Three-index conditions on a few orbitals: cyclotrisilane (Si₃H₆) with Si1–H1 at 2.1 Å, (8e, 8o)

The model geometry is D3h, with these bond lengths in Å: Si1–Si2, Si1–Si3, Si2–Si3 2.34; Si1–H1, Si1–H2, Si2–H3, Si2–H4, Si3–H5, Si3–H6 1.47. Angle: H1–Si1–Si2 122°. Dihedral: Si3–Si1–Si2–H3 about −111°. From there Si1–H1 is set to 2.1 Å, the pieces moving rigidly. H is the Coulomb Hamiltonian of 8 electrons in the 8 natural orbitals of a ¹A′ CASSCF/6-31G solution, with 20 inner orbitals (12 a′, 8 a″) kept full. This finite model is defined by its integrals in double precision, and its lower bounds say nothing about the continuum.

Orbitals (Cs labels; main atomic weights):
1 (a′): σ(Si–Si, Si–H); Si1 3s 52%, Si2/Si3 3p 24%
2 (a′): σ(Si1–H2); Si1 3p 42%, H2 1s 32%
3 (a″): σ(Si1–Si2, Si1–Si3); Si1 3p 50%, Si2/Si3 3p 37%
4 (a′): σ(Si1–H1); H1 1s 52%, Si1 3p 39%
5 (a′): σ*(Si1–H1); H1 1s 46%, Si1 3p 32%
6 (a″): σ*(Si–Si); Si1 3p 47%, Si2/Si3 3p 33%
7 (a′): σ*(Si–Si, Si–H); H2 1s 28%, Si1 3s 25%, Si1 3p 22%
8 (a′): σ*(Si–Si, Si–H); Si1 3p 52%, H2 1s 19%

The determinant Φ with occupations |22220000⟩ lies at −869.9989 hartree. E is H's lowest singlet eigenvalue, in millihartree (mEh) from there, and −E will be called the correlation energy. On which orbitals must T1 and T2′ be imposed to mend the DQG lower bound?

Energy bounds are rounded outwards (lower ones down, upper ones up). The gaps and percentages that follow come from the printed numbers.

⟨H⟩ is linear in the one- and two-electron density matrices (the moments), so its minimum under conditions that every state obeys is a lower bound, here certified in interval arithmetic. The minimizing moments are called the optimum. With annihilators a, occupations n = a†a and their total N, ⟨B†B⟩ ≥ 0 for any linear combination B of monomials aa (D), a†a† (Q) or a†a (G). For aaa (T1) or a†aa (T2), the three-electron terms cancel in ⟨B†B + BB†⟩ ≥ 0. T2′ is ⟨B†B + CC†⟩ ≥ 0, where C is of type a†aa and B adds single annihilators to it. The moments are spin-invariant, and obey the sum rules ⟨X(N − 8)⟩ = ⟨XS_z⟩ = 0 for X = 1 or a†a.

Full CI (924 ¹A′ functions) gives a state Ψ with the leading weights |22220000⟩ 0.907, |22202000⟩ 0.045, |22020200⟩ 0.0082, |11220011⟩ 0.0036, |20220020⟩ 0.0034, |21120101⟩ 0.0034 and occupations 1.979, 1.969, 1.962, 1.898, 0.105, 0.035, 0.031, 0.021. Ψ proves E ≤ −76.183 and is numerically exact, so a lower bound's gap to that is its own slack. DQG gives E ≥ −94.36 in 0.3 s, a gap of 18.177 mEh, or 24% of the correlation energy.

Restricted to k orbitals, T1 and T2′ are matrices with one row for each operator, or k(2k² − k + 1) spin-adapted rows. The DQG optimum, with (uncertified) occupations 1.963, 1.962, 1.951, 1.893, 0.110, 0.047, 0.041, 0.033, violates them by over 10⁻⁵ on 10 of the 28 pairs, 48 of the 56 triples and 70 of the 70 quadruples of orbitals. An eigenvalue is the least value of a condition's mean square over B with coefficients of norm 1. Each line below adds the conditions on one of the most violated sets to DQG, or on all sets of a size at once, as separate matrices.
orbitals | rows | lowest eigenvalue | E ≥ | DQG gap closed
{2,4} | 14 | −0.0023 | −94.35 | 0.1%
{5,7} | 14 | −0.0019 | −94.28 | 0.4%
{1,4,5} | 48 | −0.011 | −93.72 | 3.5%
{1,4,7} | 48 | −0.0085 | −93.85 | 2.8%
{1,5,7} | 48 | −0.0074 | −93.96 | 2.2%
{1,4,5,7} | 116 | −0.018 | −91.24 | 17%
{1,2,4,5} | 116 | −0.012 | −93.32 | 5.7%
{1,4,5,8} | 116 | −0.012 | −93.35 | 5.6%
{1,4,5,6} | 116 | −0.012 | −93.43 | 5.1%
all pairs | 392 | – | −94.21 | 0.8%
all triples | 2688 | – | −92.16 | 12%
all quadruples | 8120 | – | −88.33 | 33%

Now grow the best of those quadruples, 1 [σ(Si–Si, Si–H)], 4 [σ(Si1–H1)], 5 [σ*(Si1–H1)] and 7 [σ*(Si–Si, Si–H)], by adding each time the orbital that exposes the lowest eigenvalue. The DQG optimum violates T1 on the set. Take B₁ = a₄↓a₄↑a₁↑ and B₂ = a₅↓a₅↑a₁↑ (braces are anticommutators).
rounded mean of | Ψ | DQG
{B₁†, B₁} = n₁↑n₄↑n₄↓ + (1−n₁↑)(1−n₄↑)(1−n₄↓) = 1 − n₁↑ − n₄↑ − n₄↓ + n₁↑n₄↑ + n₁↑n₄↓ + n₄↑n₄↓ | 0.9375 | 0.9490
{B₂†, B₂} = n₁↑n₅↑n₅↓ + (1−n₁↑)(1−n₅↑)(1−n₅↓) | 0.0549 | 0.0483
{B₁†, B₂} = [n₁↑ + (1−n₁↑)]a†₄↑a†₄↓a₅↓a₅↑ = a†₄↑a†₄↓a₅↓a₅↑ | −0.2107 | −0.2198
In the last column the cross term's size exceeds the Cauchy–Schwarz limit √(0.9490×0.0483) = 0.2141. For B = B₁ + 4B₂, ⟨B†B + BB†⟩ = 0.9490 + 16×0.0483 − 8×0.2198 = −0.0366, against 0.1303 in Ψ.
The DQG optimum violates T2′ on the set. Take B₁ = a†₅↓a₄↑a₁↑ and B₂ = a†₄↓a₅↑a₁↑.
rounded mean of | Ψ | DQG
{B₁†, B₁} = n₁↑n₄↑(1−n₅↓) + (1−n₁↑)(1−n₄↑)n₅↓ = n₅↓ + n₁↑n₄↑ − n₁↑n₅↓ − n₄↑n₅↓ | 0.9362 | 0.9469
{B₂†, B₂} = n₁↑(1−n₄↓)n₅↑ + (1−n₁↑)n₄↓(1−n₅↑) | 0.0554 | 0.0481
{B₁†, B₂} = −[n₁↑ + (1−n₁↑)]a†₄↑a†₄↓a₅↓a₅↑ = −a†₄↑a†₄↓a₅↓a₅↑ | 0.2107 | 0.2198
In the last column the cross term's size exceeds the Cauchy–Schwarz limit √(0.9469×0.0481) = 0.2134. For B = B₁ − 4B₂, ⟨B†B + BB†⟩ = 0.9469 + 16×0.0481 − 8×0.2198 = −0.0419, against 0.1370 in Ψ. With 116 rows on {1,4,5,7} (0.4 s), E ≥ −91.24: 17% of the DQG gap is closed.

Adding orbital 2, 3, 6 or 8 would expose an eigenvalue of −0.0095, −0.0066, −0.0048 or −0.0084, so 2 [σ(Si1–H2)] is next. The previous optimum violates T1 on the enlarged set. Take B₁ = a₇↑a₅↓a₂↑ and B₂ = a₇↑a₅↑a₂↓.
rounded mean of | Ψ | optimum
{B₁†, B₁} = n₂↑n₅↓n₇↑ + (1−n₂↑)(1−n₅↓)(1−n₇↑) = 1 − n₂↑ − n₅↓ − n₇↑ + n₂↑n₅↓ + n₂↑n₇↑ + n₅↓n₇↑ | 0.00838 | 0.00226
{B₂†, B₂} = n₂↓n₅↑n₇↑ + (1−n₂↓)(1−n₅↑)(1−n₇↑) | 0.00797 | 0.00093
{B₁†, B₂} = [n₇↑ + (1−n₇↑)]a†₂↑a†₅↓a₅↑a₂↓ = a†₂↑a†₅↓a₅↑a₂↓ | 0.00006 | 0.00169
In the last column the cross term's size exceeds the Cauchy–Schwarz limit √(0.00226×0.00093) = 0.00145. For B = B₁ − 2B₂, ⟨B†B + BB†⟩ = 0.00226 + 4×0.00093 − 4×0.00169 = −0.00078, against 0.04002 in Ψ.
The previous optimum violates T2′ on the enlarged set. Take B₁ = a†₂↓a₇↑a₁↑, B₂ = a†₁↓a₇↑a₂↑ and B₃ = a†₄↓a₇↑a₂↑.
rounded mean of | Ψ | optimum
{B₁†, B₁} = n₁↑(1−n₂↓)n₇↑ + (1−n₁↑)n₂↓(1−n₇↑) = n₂↓ − n₁↑n₂↓ + n₁↑n₇↑ − n₂↓n₇↑ | 0.0085 | 0.0062
{B₂†, B₂} = (1−n₁↓)n₂↑n₇↑ + n₁↓(1−n₂↑)(1−n₇↑) | 0.0098 | 0.0052
{B₃†, B₃} = n₂↑(1−n₄↓)n₇↑ + (1−n₂↑)n₄↓(1−n₇↑) | 0.0093 | 0.0030
{B₁†, B₂} = −[n₇↑ + (1−n₇↑)]a†₁↑a†₁↓a₂↓a₂↑ = −a†₁↑a†₁↓a₂↓a₂↑ | −0.0045 | −0.0046
{B₁†, B₃} = −[n₇↑ + (1−n₇↑)]a†₁↑a†₄↓a₂↓a₂↑ = −a†₁↑a†₄↓a₂↓a₂↑ | 0.0006 | −0.0005
{B₂†, B₃} = −[n₂↑n₇↑ − (1−n₂↑)(1−n₇↑)]a†₄↓a₁↓ = (1 − n₂↑ − n₇↑)a†₄↓a₁↓ | −0.0013 | −0.0044
For B = B₁ + B₂ + B₃, the last column gives ⟨B†B + BB†⟩ = 0.0062 + 0.0052 + 0.0030 − 2×0.0046 − 2×0.0005 − 2×0.0044 = −0.0046, against 0.0172 in Ψ. With 230 rows on {1,2,4,5,7} (0.8 s), E ≥ −89.51: 27% of the DQG gap is closed.

Adding orbital 3, 6 or 8 would expose an eigenvalue of −0.0070, −0.0061 or −0.012, so 8 [σ*(Si–Si, Si–H)] is next. The previous optimum violates T1 on the enlarged set. Take B₁ = a₇↓a₂↑a₁↑, B₂ = a₈↓a₄↑a₁↑ and B₃ = a₅↓a₄↑a₁↑.
rounded mean of | Ψ | optimum
{B₁†, B₁} = n₁↑n₂↑n₇↓ + (1−n₁↑)(1−n₂↑)(1−n₇↓) = 1 − n₁↑ − n₂↑ − n₇↓ + n₁↑n₂↑ + n₁↑n₇↓ + n₂↑n₇↓ | 0.0050 | 0.0059
{B₂†, B₂} = n₁↑n₄↑n₈↓ + (1−n₁↑)(1−n₄↑)(1−n₈↓) | 0.0077 | 0.0042
{B₃†, B₃} = n₁↑n₄↑n₅↓ + (1−n₁↑)(1−n₄↑)(1−n₅↓) | 0.0032 | 0.0029
{B₁†, B₂} = [n₁↑ + (1−n₁↑)]a†₂↑a†₇↓a₈↓a₄↑ = a†₂↑a†₇↓a₈↓a₄↑ | −0.0020 | −0.0038
{B₁†, B₃} = [n₁↑ + (1−n₁↑)]a†₂↑a†₇↓a₅↓a₄↑ = a†₂↑a†₇↓a₅↓a₄↑ | 0.0002 | 0.0005
{B₂†, B₃} = [n₁↑n₄↑ − (1−n₁↑)(1−n₄↑)]a†₈↓a₅↓ = −(1 − n₁↑ − n₄↑)a†₈↓a₅↓ | 0.0013 | 0.0039
For B = B₁ + B₂ − B₃, the last column gives ⟨B†B + BB†⟩ = 0.0059 + 0.0042 + 0.0029 − 2×0.0038 − 2×0.0005 − 2×0.0039 = −0.0034, against 0.0089 in Ψ.
The previous optimum violates T2′ on the enlarged set. Take B₁ = a†₇↓a₈↑a₅↑, B₂ = a†₈↓a₇↑a₅↑ and B₃ = a†₅↓a₇↑a₅↑.
rounded mean of | Ψ | optimum
{B₁†, B₁} = n₅↑(1−n₇↓)n₈↑ + (1−n₅↑)n₇↓(1−n₈↑) = n₇↓ − n₅↑n₇↓ + n₅↑n₈↑ − n₇↓n₈↑ | 0.0110 | 0.0102
{B₂†, B₂} = n₅↑n₇↑(1−n₈↓) + (1−n₅↑)(1−n₇↑)n₈↓ | 0.0064 | 0.0048
{B₃†, B₃} = n₅↑(1−n₅↓)n₇↑ + (1−n₅↑)n₅↓(1−n₇↑) | 0.0034 | 0.0035
{B₁†, B₂} = −[n₅↑ + (1−n₅↑)]a†₈↑a†₈↓a₇↓a₇↑ = −a†₈↑a†₈↓a₇↓a₇↑ | −0.0045 | −0.0057
{B₁†, B₃} = [n₅↑ + (1−n₅↑)]a†₅↓a†₈↑a₇↓a₇↑ = a†₅↓a†₈↑a₇↓a₇↑ | 0.0001 | 0.0009
{B₂†, B₃} = −[n₅↑n₇↑ − (1−n₅↑)(1−n₇↑)]a†₅↓a₈↓ = (1 − n₅↑ − n₇↑)a†₅↓a₈↓ | 0.0013 | 0.0037
For B = B₁ + 2B₂ − 2B₃, the last column gives ⟨B†B + BB†⟩ = 0.0102 + 4×0.0048 + 4×0.0035 − 4×0.0057 − 4×0.0009 − 8×0.0037 = −0.0126, against 0.0214 in Ψ. With 402 rows on {1,2,4,5,7,8} (2.2 s), E ≥ −83.73: 58% of the DQG gap is closed.

Adding orbital 3 or 6 would expose an eigenvalue of −0.0078 or −0.0059, so 3 [σ(Si1–Si2, Si1–Si3)] is next. With 644 rows on {1,2,3,4,5,7,8} (2.7 s), E ≥ −81.64: 70% of the DQG gap is closed.

Orbital 6 [σ*(Si–Si)] comes last. With 968 rows on {1,2,3,4,5,6,7,8} (7.0 s), E ≥ −76.475: 98% of the DQG gap is closed, and 0.292 mEh (0.38% of the correlation energy) is left.

Leaving one orbital out loses part of the full gain, from DQG to T1 and T2′ on all orbitals:
orbital | occupation in Ψ | E ≥ | share of the full gain lost
1 [σ(Si–Si, Si–H)] | 1.979 | −85.92 | 53%
2 [σ(Si1–H2)] | 1.969 | −83.56 | 40%
3 [σ(Si1–Si2, Si1–Si3)] | 1.962 | −81.45 | 28%
4 [σ(Si1–H1)] | 1.898 | −83.40 | 39%
5 [σ*(Si1–H1)] | 0.105 | −84.14 | 43%
6 [σ*(Si–Si)] | 0.035 | −81.64 | 29%
7 [σ*(Si–Si, Si–H)] | 0.031 | −85.01 | 48%
8 [σ*(Si–Si, Si–H)] | 0.021 | −83.92 | 42%

So 6 of the 8 orbitals, with 42% of the rows, bring 59% of what all 8 gain.